How much frustration a ferromagnet on the Union Jack lattice with centred triangles survives, J = (J₁, −1, −1, −0.5)

Spins 1/2 sit on the infinite Union Jack lattice with centred triangles. Its 2D cell has six sites (A, B, C1 to C4), and A(1,0) is A shifted by (1,0) cells. Each cell's 18 bonds form four symmetry classes:
class 1, J₁ > 0: A–A(1,0), A–A(0,1) (making a connected net)
class 2, J₂ = −1: A–B, A–B(1,0), A–B(0,−1), A–B(1,−1) (making a connected net)
class 3, J₃ = −1: A–C1, A–C1(1,0), A–C2, A–C2(1,0), A–C3, A–C3(0,−1), A–C4, A–C4(0,−1) (spokes, making a connected net)
class 4, J₄ = −0.5: B–C1(0,1), B–C2, B–C3, B–C4(−1,0) (spokes, making four-arm stars)
H = Σ J Sᵢ·Sⱼ counts each bond once, with ħ = 1. Bound J₁*, the largest J₁ at which the fully polarized state is a ground state.

Bounds are rounded outwards (lower ones down, upper ones up), and a tiny safety margin can shift even round values. Gaps come from the printed bounds.

Let p₁, p₂, p₃, p₄ average the singlet projector Π = 1/4 − S·S by class. A cell's energy exceeds the polarized state's by −2J₁p₁ + 4p₂ + 8p₃ + 2p₄. Three spins obey aΠ₁₂ + bΠ₂₃ ≥ Π₁₃/(1/a + 1/b) for a, b > 0, like conductances in series. The path A–C2(1,0)–A(1,0) spans a class-1 bond. Sharing each ferromagnetic coupling among that path's symmetry copies gives 2 to each of its two class-3 bonds. So J₁* ≥ 1/(2 × 1/2) = 1.

To test a magnon, tilt the spins by small angles proportional to u = 1, 0, 0, 0, 0, 0 on A, B, C1, C2, C3, C4, changing sign with each step along the first or second axis. A bond's Π is then proportional to (Δu)², and by class Σ(Δu)² is 2 × 2² = 8, 4 × 1² = 4, 8 × 1² = 8 and 0. So J₁* ≤ (4 + 8)/8 = 3/2 = 1.5.

A search for compact bound states of two, three or four magnons found none that beats one magnon.

Spread the coefficients of −2J₁p₁ + 4p₂ + 8p₃ + 2p₄ over a cluster to make an operator W, perhaps with added terms whose weights cancel over equivalent places. If W ≥ 0, then summing its symmetry copies shows that no state lies below the polarized one, so J₁* ≥ J₁. Here is one of 12 clusters tried with tuned weights, the best trade-off of bound and simplicity in its size range:
I, a class-1 bond with four of its 26 neighbours: A, A(1,0), C1(1,0), C2(1,0), B(1,0), B(1,−1)
The table has the best J₁ at which a search by Newton's method certified each, to 0.001, with the number of free weights in brackets.
cluster | sites | equal weights | tuned weights | added pair terms | added four-site terms | gap relative to 1.500 | seconds
I | 6 | 1.499 | none free | none free | none free | 0.067% | <0.1

At J₁ = 1.49, number the sites of I from 1 to 6 and share out these weights evenly:
Π, class 1, total −2.98: −2.98 over 1–2
Π, class 2, total 4: 4 over 1–5, 1–6, 2–5, 2–6
Π, class 3, total 8: 8 over 1–3, 1–4, 2–3, 2–4
Π, class 4, total 2: 2 over 3–6, 4–5
Interval Cholesky factorization proves W ≥ 0.019 outside the polarized multiplet, where it vanishes, so J₁* ≥ 1.49. The table's 1.499 comes from a separate certificate at that J₁, with equal weights.

The best lower bound is the table's entry for I with equal weights, whose certificate isn't printed. So 1.499 ≤ J₁* ≤ 1.500. The two sides are only 0.001 apart.